The lowest energy per electron in the pair-hopping model on the rectangular lattice

Spin-½ electrons move on an infinite two-dimensional lattice. The bond vectors, in the lattice basis, are of two types:
  α (chains): (1,0), with t = 1, W = 1
  β (between chains): (0,1), with t = 0.3, W = 0.09
Each site has four bonds.

  H = Σ_bonds [−t T_ij − W P_ij] + Σ_sites U d_i,

with T_ij = Σ_σ (c†_iσ c_jσ + h.c.), n_i = n_i↑ + n_i↓, d_i = n_i↑ n_i↓ and P_ij = c†_i↑ c†_i↓ c_j↓ c_j↑ + h.c. Here U = −2. What is the least x = x_c for which H + xN ≥ 0 at every electron number N? Then −x_c is the infimum of the energy per electron.

Bounds are rounded outwards (lower ones down, upper ones up), and Lanczos's values of Δ up. Percentages come from the printed bounds.

A lower bound on x_c. A pair of energy Δ shows that x_c ≥ −Δ/2. The one-electron band is ε = −2 cos k₁ − 0.6 cos k₂. Apply c†_i↑ c†_i↓, summed over the cells R with phase exp(ik·R) at k = (0, 0), to the empty lattice. Lanczos's recursion from this state has the diagonal elements −4.18, 0, 0, 0, 0 and squared couplings 8.72, 17281/2725, ≈7.8280, ≈6.7860. Numbers marked ≈ are rounded from exact fractions, which the later steps use. Two vectors give Δ = −2.09 − √(4.3681 + 8.72) ≤ −5.7077, and further ones −5.9607, −6.0361 and −6.0587.
A larger basis has every configuration, up to translation, that H reaches in a few steps from a pair within one site. With 145 of them, the lowest Δ is about −6.069 at k = (0, 0), −5.812 at (0, π/2), −5.531 at (0, π), −2.584 at (2π/3, 2π/3), −1.208 at (π, 0), −0.836 at (π, π/2) and 0.000 at (π, π). At k = (0, 0) the proved bounds are:
steps | configurations | x_c is at least
1 | 5 | 2.8538
2 | 13 | 2.9870
3 | 25 | 3.0207
4 | 41 | 3.0302
6 | 85 | 3.0339
9 | 181 | 3.0343
Going on to 313 configurations adds nothing at this precision.
One electron at k = (0, 0) has energy at most −2.6000, so x_c ≥ 2.6, which is no better.

An upper bound. Spread the terms of one cell of H + xN over equivalent places in a cluster operator h, or in several (I, II, …). The whole is then a positive sum of symmetric copies of these, so if the empty state is lowest in each, it is an exact ground state. The table has the least x for which this was proved, with each type of term's total shared equally and with the shares optimized. In equal sharing, each of several clusters counts once for every symmetric copy that it has per cell. Sites are named by position, so 10 is the site at (1,0).
row | sites | bonds | equal weights | optimized | excess over 3.0343 | seconds
(a) | 00 10; 00 01 | 1α; 1β | 5.773 | 3.848 | 27% | <0.1
(b) | 00 01 10 | 1α 1β | 4.572 | 3.589 | 18% | <0.1
(c) | 00 01 10 11 | 2α 2β | 3.528 | 3.528 | 16% | <0.1
(d) | 01 10 11 21 | 2α 1β | 4.219 | 3.427 | 13% | <0.1
(e) | 00 01 10 11 20 | 3α 2β | 3.674 | 3.365 | 11% | 0.2
(f) | 01 10 11 12 21 | 2α 2β | 5.015 | 3.352 | 10% | 0.1
(g) | 00 01 10 11 20 21 | 4α 3β | 3.518 | 3.314 | 9.2% | 0.3
(h) | 01 02 10 11 12 21 | 3α 3β | 4.194 | 3.318 | 9.3% | 0.6
(i) | 00 01 10 11 20 21 30 | 5α 3β | 3.556 | 3.259 | 7.4% | 2
(j) | 00 01 02 10 11 12 21 | 4α 4β | 3.793 | 3.294 | 8.6% | 1
(k) | 00 01 10 11 20 21 30 31 | 6α 4β | 3.481 | 3.224 | 6.3% | 4
(l) | 01 10 11 12 20 21 22 31 | 5α 4β | 3.863 | 3.225 | 6.3% | 4

Row (a), with sites numbered from 1 as listed, has bonds α 12 in I and β 12 in II. At x = 3.85, take
  h on I = −T_12 − P_12 − 1.215(d_1 + d_2)/2 + 2.961(n_1 + n_2)/2.
  h on II = −0.3 T_12 − 0.09 P_12 − 0.785(d_1 + d_2)/2 + 0.889(n_1 + n_2)/2.
With 1, 2, … electrons the lowest levels are all positive: about 0.48, 0.002, 2.83, 4.71 on I; 0.14, 0.001, 0.64, 0.99 on II. So x_c ≤ 3.85. The table's 3.848 has a separate certificate, not shown, with less rounded coefficients.

Row (b) has bonds α 13, β 12. At x = 3.59, take
  h = −T_13 − 0.3 T_12 − P_13 − 0.09 P_12 − 1.835 d_1 + 0.25 d_2 − 0.415 d_3 + 2.213 n_1 + 0.062 n_2 + 1.315 n_3.
The levels are all positive: about 0.00004, 0.0007, 0.19, 0.53, 3.48, 5.18. So x_c ≤ 3.59. The table's 3.589 has a separate certificate.

Row (e) has bonds α 13 24 35, β 12 34. At x = 3.37, take
  h = −0.541 T_13 − 0.024 T_24 − 0.435 T_35 − 0.079 T_12 − 0.221 T_34 − 0.847 P_13 + 0.042 P_24 − 0.195 P_35 + 0.005 P_12 − 0.095 P_34 − 0.073 d_1 + 0.011 d_2 − 1.45 d_3 − 0.235 d_4 − 0.253 d_5 + 0.772 n_1 + 0.018 n_2 + 1.886 n_3 + 0.245 n_4 + 0.449 n_5.
The levels are all positive: about 0.0008, 0.002, 0.02, 0.05, 0.32, 0.37, 0.94, 1.23, 3.52, 4.74. So x_c ≤ 3.37. The table's 3.365 has a separate certificate.

Row (g) has bonds α 13 24 35 46, β 12 34 56. At x = 3.32, take
  h = −(T_13 + T_24 + T_35 + T_46)/4 − 0.043(T_12 + T_56)/2 − 0.257 T_34 − (P_13 + P_24 + P_35 + P_46)/4 + 0.239(P_12 + P_56)/2 − 0.329 P_34 − 0.539(d_1 + d_2 + d_5 + d_6)/4 − 1.461(d_3 + d_4)/2 + 1.07(n_1 + n_2 + n_5 + n_6)/4 + 2.25(n_3 + n_4)/2.
The levels are all positive: about 0.09, 0.002, 0.10, 0.07, 0.32, 0.38, 0.70, 0.84, 1.83, 2.32, 3.80, 4.64. So x_c ≤ 3.32. The table's 3.314 has a separate certificate.

Row (k) is best, and equal weights reach only 3.481. Result: 3.0343 ≤ x_c ≤ 3.224. So no larger complex can lie more than 0.1897 per electron below the best of the trial states. The upper bound comes from row (k), by a separate certificate that is not shown.